How heavy must a charge −1/3 be to bind to a one-electron ion of nuclear charge 12/13?

In atomic units and in the continuum, two distinguishable particles around a fixed centre 3 have H = p₁²/2 + p₂²/(2m) − 12/(13r₁₃) − 4/(13r₂₃) + 1/(3r₁₂). Bound m*, the infimum of the masses m for which H has a level below its continuum.

Final and intermediate bounds are rounded outwards (lower ones down, upper ones up), with their coefficients rounded in the safe direction. Gaps come from the printed bounds.

1. Projection. For m ≤ 27/4 the threshold is −72/169, and states with particle 1 outside e^(−12r/13) have at least −18/169 − 8m/169 ≥ −72/169. With P the projector on that orbital, 1/r₁₂ ≥ P/√(r² + 1.88²), where r = r₂₃, by Cauchy–Schwarz and ⟨r₁₃²⟩ = 169/48 ≤ 1.88². So nothing binds unless particle 2 binds in −W, with rW = (1/3)(12/13 − u/√(1 + u²)) and u = r/1.88. W is positive only for u < 2.4.

2. Hardy. Nothing binds if r²W ≤ 1/(8m). The slope of u²/√(1 + u²) is u(u² + 2)/(1 + u²)^(3/2), which rises until u = √2 and then stays above 1. The maximum of (12/13)u − u²/√(1 + u²) lies at or below u = 0.65, since 0.65·2.4225/1.4225^(3/2) ≥ 12/13. There it equals u²/(1 + u²)^(3/2), which increases up to √2. So it's at most 0.65²/1.4225^(3/2) ≤ 0.250, and m* ≥ 1/(8·(1/3)·1.88·0.250) = 75/94 ≥ 0.797.

3. Bargmann. Binding needs 2m∫rW₊dr > 1. The integral is (1/3)·1.88·[(12/13)u − √(1 + u²)] between 0 and 2.4, or 376/975, so m* ≥ 1/(2·(376/975)) = 975/752 ≥ 1.296.

4. Glaser, Grosse, Martin and Thirring. Binding needs 6m²∫r³W₊²dr ≥ 1. Here ∫u(12/13 − u/√(1 + u²))₊²du = (313/338)·2.4² − (12/13)·(2.4·2.6 − ln(5)) − ln(2.6) ≤ 0.105, so m* ≥ 1/((1/3)·1.88·√(6·0.105)) ≥ 2.010.

5. Binding at m = 4.1. The two atoms now lie at −72/169 and −164/845, and E is the bottom of H's spectrum. Any state's mean energy bounds E from above. Put r₁₂ = x + y, r₁₃ = x + z, r₂₃ = y + z, with volume r₁₂r₁₃r₂₃ dx dy dz. For the weight exp(−αx − βy − γz), let Π = αβγ. In units of 1/Π³, the overlap (the integral of 1) is 2(α + β + γ)(αβ + αγ + βγ) − 4Π, and the integral of 1/r₁₂ is 2α²β² + (α + β + γ)Π. By parts, ψ = e^(−F) has ⟨p²⟩ = ⟨∇²F⟩/2. Between two exponentials with exponents a, b and a′, b′ at a particle, its p² gives (a + b)(a′ + b′) − (ab′ + a′b)(1 − cos θ), with θ the angle there, and the integral of 1 − cos θ₁ is 4α²(β + γ). Take ψ = φ + χ/3, with φ = exp(2r₁₂ − 7r₁₃ − 10r₂₃) and χ = exp(−7r₁₃ − 3r₂₃).
φ² has (α, β, γ) = (10, 16, 34), Π = 5440 and overlap 2·60·1044 − 4·5440 = 103520. 1/r₁₂ gives 2·160² + 326400 = 377600, 1/r₁₃ gives 2·340² + 326400 = 557600 and 1/r₂₃ gives 2·544² + 326400 = 918272.
Then p₁² gives −2·377600 + 7·557600 = 3148000 and p₂² gives −2·377600 + 10·918272 = 8427520. The kinetic energy is (1/2)·3148000 + (5/41)·8427520 = 106671600/41 and the net attraction is −(1/3)·377600 + (12/13)·557600 + (4/13)·918272 = 26184064/39.
φχ has (α, β, γ) = (12, 11, 27), Π = 3564 and overlap 2·50·753 − 4·3564 = 61044. 1/r₁₂ gives 2·132² + 178200 = 213048, 1/r₁₃ gives 2·324² + 178200 = 388152 and 1/r₂₃ gives 2·297² + 178200 = 354618. The three 1 − cos θ give 21888, 18876 and 67068.
Then p₁² gives 35·61044 + 14·21888 = 2442972 and p₂² gives 24·61044 + 6·18876 = 1578312. The kinetic energy is (1/2)·2442972 + (5/41)·1578312 = 57972486/41 and the net attraction is −(1/3)·213048 + (12/13)·388152 + (4/13)·354618 = 5153088/13.
χ² has (α, β, γ) = (14, 6, 20), Π = 1680 and overlap 2·40·484 − 4·1680 = 32000. 1/r₁₂ gives 2·84² + 67200 = 81312, 1/r₁₃ gives 2·280² + 67200 = 224000 and 1/r₂₃ gives 2·120² + 67200 = 96000.
Then p₁² gives 7·224000 = 1568000 and p₂² gives 3·96000 = 288000. The kinetic energy is (1/2)·1568000 + (5/41)·288000 = 33584000/41 and the net attraction is −(1/3)·81312 + (12/13)·224000 + (4/13)·96000 = 2719648/13.
Relative to φ², the other two have the weights (2/3)·(1360/891)³ ≈ 2.370786 and (1/9)·(68/21)³ ≈ 3.772475. The sums are about 368961 for the norm, 9044070 for the kinetic energy and 2400360 for the attraction.
Multiplying the exponents by λ gives ⟨H⟩ ≤ 24.5123λ² − 6.50572λ. At λ ≈ 0.1327, E ≤ −6.50572²/(4·24.5123) ≤ −0.43166. That is below −72/169.

Result: 2.010 ≤ m* ≤ 4.1. Relative to the mass at which the two atoms are degenerate, 9, the gaps are 36.7% (Hardy), 31.2% (Bargmann) and 23.2% (squared potential).

Second case. Two distinguishable particles around a fixed centre 3 have H = p₁²/2 + p₂²/(2m) − 12/(13r₁₃) − 24/(65r₂₃) + 0.4/r₁₂.

1. Projection. For m ≤ 75/16 the threshold is −72/169, and states with particle 1 outside e^(−12r/13) have at least −18/169 − 288m/4225 ≥ −72/169. With P the projector on that orbital, 1/r₁₂ ≥ P/√(r² + 1.88²), where r = r₂₃, by Cauchy–Schwarz and ⟨r₁₃²⟩ = 169/48 ≤ 1.88². So nothing binds unless particle 2 binds in −W, with rW = 0.4(12/13 − u/√(1 + u²)) and u = r/1.88. W is positive only for u < 2.4.

2. Hardy. Nothing binds if r²W ≤ 1/(8m). The maximum of (12/13)u − u²/√(1 + u²) lies at or below u = 0.65, since 0.65·2.4225/1.4225^(3/2) ≥ 12/13. There it equals u²/(1 + u²)^(3/2), which increases up to √2. So it's at most 0.65²/1.4225^(3/2) ≤ 0.250, and m* ≥ 1/(8·0.4·1.88·0.250) = 125/188 ≥ 0.664.

3. Bargmann. Binding needs 2m∫rW₊dr > 1. The integral is 0.4·1.88·[(12/13)u − √(1 + u²)] between 0 and 2.4, or 752/1625, so m* ≥ 1/(2·(752/1625)) = 1625/1504 ≥ 1.080.

4. Glaser, Grosse, Martin and Thirring. Binding needs 6m²∫r³W₊²dr ≥ 1. Here ∫u(12/13 − u/√(1 + u²))₊²du = (313/338)·2.4² − (12/13)·(2.4·2.6 − ln(5)) − ln(2.6) ≤ 0.105, so m* ≥ 1/(0.4·1.88·√(6·0.105)) ≥ 1.675.

5. Binding at m = 3.1. The two atoms now lie at −72/169 and −4464/21125, and E is the bottom of H's spectrum. Take ψ = φ + χ/5, with φ = exp(r₁₂ − 4r₁₃ − 5r₂₃) and χ = exp(−4r₁₃ − r₂₃).
φ² has (α, β, γ) = (6, 8, 18), Π = 864 and overlap 2·32·300 − 4·864 = 15744. 1/r₁₂ gives 2·48² + 27648 = 32256, 1/r₁₃ gives 2·108² + 27648 = 50976 and 1/r₂₃ gives 2·144² + 27648 = 69120.
Then p₁² gives −32256 + 4·50976 = 171648 and p₂² gives −32256 + 5·69120 = 313344. The kinetic energy is (1/2)·171648 + (5/31)·313344 = 4227264/31 and the net attraction is −0.4·32256 + (12/13)·50976 + (24/65)·69120 = 59673.6.
φχ has (α, β, γ) = (7, 5, 14), Π = 490 and overlap 2·26·203 − 4·490 = 8596. 1/r₁₂ gives 2·35² + 12740 = 15190, 1/r₁₃ gives 2·98² + 12740 = 31948 and 1/r₂₃ gives 2·70² + 12740 = 22540. The three 1 − cos θ give 3724, 2100 and 9408.
Then p₁² gives 12·8596 + 4·3724 = 118048 and p₂² gives 4·8596 + 2100 = 36484. The kinetic energy is (1/2)·118048 + (5/31)·36484 = 2012164/31 and the net attraction is −0.4·15190 + (12/13)·31948 + (24/65)·22540 = 412580/13.
χ² has (α, β, γ) = (8, 2, 10), Π = 160 and overlap 2·20·116 − 4·160 = 4000. 1/r₁₂ gives 2·16² + 3200 = 3712, 1/r₁₃ gives 2·80² + 3200 = 16000 and 1/r₂₃ gives 2·20² + 3200 = 4000.
Then p₁² gives 4·16000 = 64000 and p₂² gives 4000. The kinetic energy is (1/2)·64000 + (5/31)·4000 = 1012000/31 and the net attraction is −0.4·3712 + (12/13)·16000 + (24/65)·4000 = 959488/65.
Relative to φ², the other two have the weights 0.4·(432/245)³ ≈ 2.192870 and 0.04·(27/5)³ = 6.29856. The sums are about 59788.2 for the norm, 484317 for the kinetic energy and 222244 for the attraction.
Multiplying the exponents by λ gives ⟨H⟩ ≤ 8.10055λ² − 3.71718λ. At λ ≈ 0.2294, E ≤ −3.71718²/(4·8.10055) ≤ −0.42643. That is below −72/169.

Result: 1.675 ≤ m* ≤ 3.1. Relative to the mass at which the two atoms are degenerate, 25/4, the gaps are 39.0% (Hardy), 32.3% (Bargmann) and 22.8% (squared potential).